Weighted cluster bounds for the Falicov–Kimball model on the square lattice at n = 1

Spin-½ electrons move on an infinite two-dimensional lattice. The bond vectors, in the lattice basis, are (1,0), (0,1). Each site has four bonds.

  H = −Σ_bonds t↑ T↑_ij + Σ_sites (U/2) q_i²,

with T↑_ij = c†_i↑ c_j↑ + h.c. and q_i = n_i − 1. Here t↑ = 1 and U = 8. There is n = 1 electron per site, with any magnetization, and e is the ground-state energy per site. How well do clusters of 2 to 8 sites bound e from below?

Bounds are rounded outwards (lower ones down, upper ones up), and levels are rounded down unless marked “about”. Unless stated otherwise, gaps and percentages come from the printed numbers.

Single bonds. Sharing each site's terms equally among its bonds writes H as a sum of two-site operators h.
  2 per cell: h = −T↑_12 + (q_1² + q_2²). With N = 0 to 4 electrons the lowest levels are 2, 0, 1 − √2 ≥ −0.4143, 0 and 2.
A bond holds N = 2 on average, and that level lies on the levels' lower convex hull, so e ≥ 2 × [−0.4143] = −0.8286.

Upper bounds come from trial states. Uncorrelated sites, filled at random so as to minimize just the on-site terms, have energy 0. A Hartree–Fock state in a doubled cell (local spins up to 0.48, hardly any net spin, densities that differ by up to 0.09 on equivalent sites) gives e ≤ −0.2232. Separate strips holding 7/8 of the bonds, in matrix-product states of bond dimension 20, give e ≤ −0.1722. A gap is the distance from a lower bound to −0.2232, relative to the energy 0.2232 gained over the uncorrelated sites.

Anderson's clusters. Averaging a ground state over the lattice's symmetries keeps its energy and gives equivalent terms equal means. So if a cluster operator h has the same total coefficient, for each type of term, as one cell of H − μ Σ q_i, then e = ⟨h⟩, which is at least the lowest level λ of h over all sectors of particle number and Sᶻ. Each bound has its own best μ, and a cluster's means refer to a mixture of the lowest states of h with the right density. The table gives the lower bound on e when each total is shared equally, and when the shares are optimized. Sites are named by position, so 10 is the site at (1,0).
row | sites | shape | bonds | largest sector | equal weights | optimized | gap | seconds
(a) | 00 01 10 | path | 2 | 9 | −0.6104 | −0.4495 | 101% | <0.1
(b) | 00 01 10 11 | 4-ring | 4 | 36 | −0.4143 | −0.4143 | 86% | <0.1
(c) | 00 01 02 11 | star | 3 | 36 | −0.5276 | −0.3095 | 39% | <0.1
(d) | 00 01 02 10 11 | 4-ring, one dangling site | 5 | 100 | −0.4132 | −0.3069 | 38% | 0.2
(e) | 01 10 11 12 21 | star | 4 | 100 | −0.4807 | −0.2361 | 5.8% | 0.2
(f) | 00 01 02 10 11 12 | two 4-rings | 7 | 400 | −0.3617 | −0.3047 | 37% | 0.6
(g) | 01 02 10 11 12 21 | 4-ring, two dangling sites | 6 | 400 | −0.4073 | −0.2361 | 5.8% | 1
(h) | 00 01 02 10 11 12 21 | two 4-rings, one dangling site | 8 | 1225 | −0.3656 | −0.2361 | 5.8% | 8
(i) | 00 01 02 10 11 12 20 21 | three 4-rings | 10 | 4900 | −0.3394 | −0.2361 | 5.8% | 32
(j) | 01 02 10 11 12 13 21 22 | two 4-rings, two dangling sites | 9 | 4900 | −0.3686 | −0.2361 | 5.8% | 35
With equal weights (e), (h) and (j) each lose to some smaller cluster. Optimized, (c) with 4 sites beats every equal-weight row. At equal size, optimized (c) beats (b), (e) beats (d) and (g) beats (f) despite having fewer bonds.

Number the sites as listed, from 1. Row (a) has bonds 12 13. Its optimized weights, at μ = 0, round to
  h = −2(T↑_12 + T↑_13)/2 + 4 q_1².
With 0, 1, 2, … electrons the lowest levels are about 4.00, −0.449, −0.449, −0.449, −0.449, −0.449, 4.00. The proved minimum gives e ≥ −0.4495.

Row (c) has bonds 12 23 24. Its optimized weights, at μ = 0, round to
  h = −2(T↑_12 + T↑_23 + T↑_24)/3 + 4 q_2².
The levels are about 4.00, −0.309, −0.309, −0.309, −0.309, −0.309, −0.309, −0.309, 4.00. The proved minimum gives e ≥ −0.3095.

Row (d) has bonds 12 14 23 25 45. Its optimized weights, at μ = 0, round to
  h = −1.31(T↑_12 + T↑_25)/2 − 0.07(T↑_14 + T↑_45)/2 − 0.62 T↑_23 + 3.9 q_2² + 0.1 q_4².
The levels are about 4.00, −0.20, −0.307, −0.307, −0.307, −0.307, −0.307, −0.307, −0.307, −0.20, 4.00. The proved minimum gives e ≥ −0.3069.

Row (e) has bonds 13 23 34 35. In its certificate, at μ = 0, h is the sum over rows of the coefficient times the average of the operators.
operators | equal share | mean at equal shares (uncertified) | optimized coefficient, rounded
q_i², total 4:
  q_1², q_2², q_4², q_5² | 4/5 | 0.05 | 0
  q_3² | 1/5 | 0.19 | 4
The terms that leave no choice add −2(T↑_13 + T↑_23 + T↑_34 + T↑_35)/4.
The levels are about 4.00, −0.236, −0.236, −0.236, −0.236, −0.236, −0.236, −0.236, −0.236, −0.236, 4.00. The proved minimum gives e ≥ −0.2361. Equal weights let ⟨q_3²⟩ exceed ⟨q_1²⟩ by 0.14, and the optimum brings both to about 0.05.

Reweighting (e) gains 0.2446, or 95% of its gap at equal weights. By the unrounded bounds of separate runs, reweighting only q_i² gives over 99% of that gain and only q_i gives under 1%.

The gap 0.0129 of (e) splits among the terms of H by the difference of their uncertified means:
term | coefficient per site | mean in the bound | in the best trial state | part of the gap
T↑_ij | −2 | 0.22361 | 0.20244 | 0.04234
q_i² | 4 | 0.05279 | 0.04541 | −0.02952
These approximate parts add up to 0.01282.

Result: −0.2361 ≤ e ≤ −0.2232, a gap of 5.8%. The lower bound comes from row (e), as worked above.